Glauber dynamics of a lattice gas on the star lattice 3.12.12

Every site of the star lattice 3.12.12 (each site has 2 triangle bonds and 1 linking bond) has a particle (●) or none (○). A configuration's weight has a factor 1/4 per triangle bond with both ends occupied, 0 per linking bond with both ends occupied and 1/2 per particle. At rate 1 each site is redrawn given the rest. Bound the generator's least nonzero decay rate Δ, for all large periodic systems whose sides are multiples of 6 cells.

All bounds and ranges are rounded outwards (lower limits down, upper ones up). The percentage width comes from the printed bounds.

Dobrushin's bound. A one-site difference between two coupled copies heals at rate 1. It spreads to a neighbour no faster than its influence, the total variation by which it changes that neighbour's law. So Δ ≥ 1 − Σ influence. Throughout, outside neighbours are treated as independent, even if shared or adjacent, which only adds cases. A site's law, as one neighbour (the partner) changes, with one row for each value of its odds:
other neighbours | odds ●:○ without the partner | P(●) if the partner is ●, ○ | influence
triangle bond:
triangle ●, linking ● | 0:1 | 0, 0 | 0
triangle ●, linking ○ | 1:8 | 1/33, 1/9 | 8/99
triangle ○, linking ○ | 1:2 | 1/9, 1/3 | 2/9
linking bond:
triangle ●● | 1:32 | 0, 1/33 | 1/33
triangle ●○ | 1:8 | 0, 1/9 | 1/9
triangle ○○ | 1:2 | 0, 1/3 | 1/3
Here 1 − (2·2/9 + 1·1/3) gives Δ ≥ 2/9.

Pairs. Minus the generator is a sum H of projectors hₓ = 1 − (conditional average over site x), which commute unless adjacent, so H² ≥ H + Σ{h,h′} over bonds. Also {h,h′} ≥ −c(h + h′), with c the two sites' maximal correlation given the rest. The largest distinct values:
bond | their odds without each other | joint weights | c²
triangle | 1:2, 1:2 | [[1,8], [8,16]] | 48²/(9·24·9·24) = 4/81
linking | 1:2, 1:2 | [[0,1], [1,2]] | 1²/(1·3·1·3) = 1/9
So the largest c on each bond equals the largest influence, and this gains nothing on Dobrushin.

The coefficient of h may depend on the other sites, which h leaves alone. An exact check shows {h,h′} + ah + a′h′ ≥ 0 with these a, listed by the site's odds without its partner, for partner ●, ○ (a dash where h vanishes):
linking bond: 1:32 → –, 0.04; 1:8 → –, 0.12; 1:2 → –, 0.34
triangle bond: 1:8 → 0.33, 0.08; 1:2 → 0.51, 0.18
Over its bonds, a site's a add up to 0.04 + 2·0.33 = 0.7 amid triangle ●●, linking ○; 0.12 + 0.08 + 0.51 = 0.71 amid triangle ●○, linking ○; 0.34 + 2·0.18 = 0.7 amid triangle ○○, linking ○. The largest possible sum is 0.71, so Δ ≥ 0.29.

Clusters. A semidefinite program shares the products in H² among the bonds and the connected sets of k sites, so that each set's Σb{h,h′} + Σah is ≥ 0 for every boundary. Then Δ ≥ 1 − Σa, summed over the sets that contain a site.
k | shapes | boundary cases | Δ ≥ (each a constant) | Δ ≥ (each a depends on the neighbours) | unknowns in the latter | seconds
2 | 2 | 11 | 0.222 | 0.315 | 7 | 0.03
3 | 2 | 32 | 0.456 | 0.484 | 25 | 0.06
4 | 3 | 62 | 0.507 | 0.528 | 44 | 0.2
5 | 3 | 113 | 0.523 | 0.548 | 74 | 0.7
Without the positive products of non-neighbours, k = 5 gives 0.501.

Upper bound. Δ ≤ ⟨H²⟩/⟨H⟩ for any test function. Take Σεₓuₓ, with u = 1, 0 on ●, ○ and ε having phases in multiples of π/3 whose differences have mean cosine −1/2 on triangle bonds and −1 on linking bonds (averaging over the pattern's symmetric images gives every such bond that mean). With dₓ = hₓuₓ, the ratio is 1 + 2Σ_bonds Re(ε*ε′)⟨dd′⟩/Σ_sites |ε|²⟨d²⟩. Each average lies between its extremes over all boundary conditions of a surrounding patch:
patch | ⟨d²⟩ | ⟨dd′⟩ triangle | ⟨dd′⟩ linking | Δ ≤
6 sites (0.01 s) | 0.12 to 0.176 | 0.0178 to 0.0345 | 0.0291 to 0.0556 | 0.734
10 sites (0.01 s) | 0.123 to 0.147 | 0.0178 to 0.024 | 0.0295 to 0.0344 | 0.679
14 sites (0.02 s) | 0.138 to 0.146 | 0.0203 to 0.0239 | 0.031 to 0.0344 | 0.649
20 sites (0.5 s) | 0.138 to 0.142 | 0.0222 to 0.0233 | 0.0325 to 0.0341 | 0.615
Per cell, the last is 1 + (−6·0.0222 − 6·0.0325)/(6·0.142). So 0.548 ≤ Δ ≤ 0.615, a width of 11% of the upper bound.